Bounds from closed walks for the Hubbard model on the Lieb lattice at n = 1

Spin-½ electrons move on an infinite two-dimensional lattice with sites A, B and C in each cell. Each cell's bonds, with the far end's cell offset in brackets, are A–B, A–C, B–A(1,0), C–A(0,1). Coordination numbers are 4 for A, and 2 for B and C.

  H = −Σ_bonds t T_ij + Σ_sites U d_i,

with T_ij = Σ_σ (c†_iσ c_jσ + h.c.), n_i = n_i↑ + n_i↓ and d_i = n_i↑ n_i↓. Here t = 1 and U = 3. There is n = 1 electron per site, and e is the ground-state energy per site. What do closed walks prove about e and ⟨d⟩?

Bounds are rounded outwards (lower ones down, upper ones up). Gaps come from the printed bounds, as does the percentage after “at least”, which is rounded down.

The Langer–Mattis bound. The lattice is bipartite, with A on one side and B and C on the other, so averaging over particle–hole conjugation makes every ⟨n_iσ⟩ = ½. Then b_iσ = (2n_i,−σ − 1)c_iσ has {b, b†} = 1 and ⟨{c, b†}⟩ = 0, so c and b obey Pauli's principle as two orbitals would. Since d = (c†b + b†c)/4 + n_σ/2, H is quadratic in them apart from U/4 per site, and a level ε of the hopping matrix gives the block [[ε, 0.375], [0.375, 0]] for each spin. Filling the negative levels gives
  e ≥ 0.75 − avg √(ε² + 0.5625),
where avg is the mean over that matrix's spectrum. The Fermi sea in a staggered magnetic field ±Δ has ⟨d_i⟩ = ¼ − m_i², m_i being its staggered shift of ⟨n_i↑⟩. With |U|m² ≥ 2Δm − Δ²/|U|,
  e ≤ 0.75 + Δ²/3 − avg √(ε² + Δ²).

At wave vector k the levels solve ε³ − (4 + 2 cos k₁ + 2 cos k₂)ε = 0. Let w count the walks of j steps to each site. Then Σw², averaged over the start, is M_2j = avg ε^2j.
  From A, by j:
    1: 1 on B(−1,0), C(0,−1), B, C. Σw² = 4.
    2: 4 on A; 1 on A(−1,0), A(0,−1), A(0,1), A(1,0). Σw² = 20.
    3: 5 on B(−1,0), C(0,−1), B, C; 1 on B(−2,0), B(−1,−1), C(−1,−1), C(−1,0), B(−1,1), C(0,−2), B(0,−1), B(0,1), C(0,1), C(1,−1), B(1,0), C(1,0). Σw² = 112.
    4: 20 on A; 8 on A(−1,0), A(0,−1), A(0,1), A(1,0); 2 on A(−1,−1), A(−1,1), A(1,−1), A(1,1); 1 on A(−2,0), A(0,−2), A(0,2), A(2,0). Σw² = 676.
    5: 28 on 4 sites; 10 on 8 sites; 9 on 4 sites; 2 on 8 sites; 1 on 12 sites. Σw² = 4304.
    6: 112 on A; 57 on 4 sites; 24 on 4 sites; 12 on 4 sites; 3 on 8 sites; 1 on 4 sites. Σw² = 28496.
  From B (and likewise C), by j:
    1: 1 on A, A(1,0). Σw² = 2.
    2: 2 on B; 1 on B(−1,0), C(0,−1), C, C(1,−1), B(1,0), C(1,0). Σw² = 10.
    3: 5 on A, A(1,0); 1 on A(−1,0), A(0,−1), A(0,1), A(1,−1), A(1,1), A(2,0). Σw² = 56.
    4: 10 on B; 6 on 6 sites; 2 on B(0,−1), B(0,1); 1 on 14 sites. Σw² = 338.
    5: 28 on A, A(1,0); 10 on A(0,−1), A(0,1), A(1,−1), A(1,1); 9 on A(−1,0), A(2,0); 2 on A(−1,−1), A(−1,1), A(2,−1), A(2,1); 1 on A(−2,0), A(0,−2), A(0,2), A(1,−2), A(1,2), A(3,0). Σw² = 2152.
    6: 56 on B; 38 on 4 sites; 37 on B(−1,0), B(1,0); 20 on B(0,−1), B(0,1); 12 on 4 sites; 11 on 8 sites; 10 on B(−2,0), B(2,0); 2 on 10 sites; 1 on 14 sites. Σw² = 14248.
So M_2 = (4 + 2 × 2)/3 = 8/3, M_4 = (20 + 2 × 10)/3 = 40/3, M_6 = (112 + 2 × 56)/3 = 224/3, M_8 = (676 + 2 × 338)/3 = 1352/3, M_10 = 8608/3 and M_12 = 56992/3.

In x = ε², the square root has negative even derivatives and positive odd ones. So Gauss's quadrature overestimates its mean, and Radau's, with an extra node at x = 0, underestimates it.
  One Gauss node, at M_2: e ≥ 0.75 − √(8/3 + 0.5625) ≥ −1.0470.
  One Radau node, at M_4/M_2 = 5 with weight M_2²/M_4 = 8/15, and Δ = 1: 0.75 + 1/3 − (7/15) × 1 − (8/15)√(5 + 1) gives e ≤ −0.6897.
More nodes are zeros of the orthogonal polynomials P_(j+1) = εP_j − a_j P_(j−1), with a_j = 8/3, 7/3, 9/7, 71/21, 245/213, 6987/2485. Each sum is of weight × square root, and its bound is certified from unrounded values.
  Gauss, to M_6: 7x² − 44x + 24 = 0 at 0.603373 and 5.682341; 0.593757 × 1.079756 + 0.406243 × 2.498968 ≈ 1.656301, so e ≥ −0.9064.
  Radau, to M_8, Δ = 0.99: 3x² − 29x + 61 = 0 at 3.093282 and 6.573384; 0.387978 × 0.990000 + 0.389755 × 2.018262 + 0.222267 × 2.748360 ≈ 1.781596, so e ≤ −0.7048.
  Gauss, to M_10: 71x³ − 768x² + 1957x − 280 = 0 at 0.15202, 3.75358 and 6.91130; 0.44511 × 0.84529 + 0.39142 × 2.07752 + 0.16347 × 2.73383 ≈ 1.63633, so e ≥ −0.8864.
  Radau, to M_12, Δ = 0.98: 35x³ − 477x² + 1916x − 2139 = 0 at 1.86049, 4.55231 and 7.21576; 0.36294 × 0.98000 + 0.19966 × 1.67955 + 0.32326 × 2.34792 + 0.11414 × 2.85940 ≈ 1.77638, so e ≤ −0.7062.
Walks of 16 steps give −0.8836 ≤ e ≤ −0.7064, and of 24 or 32 steps give −0.8830 ≤ e ≤ −0.7064, in <0.1 s. By Radau's rule the lower formula is at most −0.8829.

Anderson's bound instead spreads one cell of H − μN over equivalent terms of an operator h on the sites A01 B01 C10 A11 B11 C11, numbered from 1, and takes its lowest level over all particle numbers. Sites are named by position, so B10 is site B of cell (1,0). The best weights, at μ = 1.5, round to
  h = −0.28 T_12 − 1.23 T_24 − 2.49(T_34 + T_45 + T_46)/3 − 0.24 d_1 + 3.24 d_4 + 4.14 d_2 + 1.86(d_3 + d_5 + d_6)/3 + 0.12 n_1 − 1.62 n_4 − 2.07 n_2 − 0.93(n_3 + n_5 + n_6)/3.
With 0, 1, 2, … electrons the lowest levels are about 0.00, −3.42, −5.91, −6.66, −6.91, −7.147, −7.148, −7.147, −6.91, −6.66, −5.91, −3.42, 0.00. The proved minimum gives e ≥ [−7.1479 + 1.5 × 3]/3 ≥ −0.8827. A separate certificate, not shown, has less rounded coefficients, and its own minimum over all particle numbers gives −0.8826.
Below, U varies, and the best bounds' gap is relative to |upper bound|.
U | Langer–Mattis | cluster | upper bound | gap
0.75 | −1.1607 | −1.2039 | −1.1144 | 4.2%
1.5 | −1.0559 | −1.0871 | −0.9621 | 9.7%
3 | −0.8830 | −0.8826 | −0.7064 | 25%
6 | −0.6436 | −0.5856 | −0.4171 | 40%
12 | −0.3965 | −0.3100 | −0.2186 | 42%
The cluster is better at U = 3, 6 and 12. At large U the two formulas tend to −(16/3)/|U| and −(8/3)/|U|.

At U = 3, a Hartree–Fock state (local spins up to 0.36, a net spin of 0.17 per site) improves the upper bound to −0.7185, so at least 6% of the gap between the two 32-step bounds lies on the upper side. Thus −0.8826 ≤ e ≤ −0.7185. The lower bound comes from the separate certificate for the cluster. Since e is concave in U with slope ⟨d⟩, the chord to U = 12 gives ⟨d⟩ ≥ (−0.3100 + 0.7185)/9 ≥ 0.045, and that to U = 0 gives ⟨d⟩ ≤ (−0.7185 + 1.2951)/3 ≤ 0.193. The bound −1.2951 at U = 0 is from the same Gauss rule. Uncertified, the lower formula's slope is 0.101, and the best trial state has 0.148.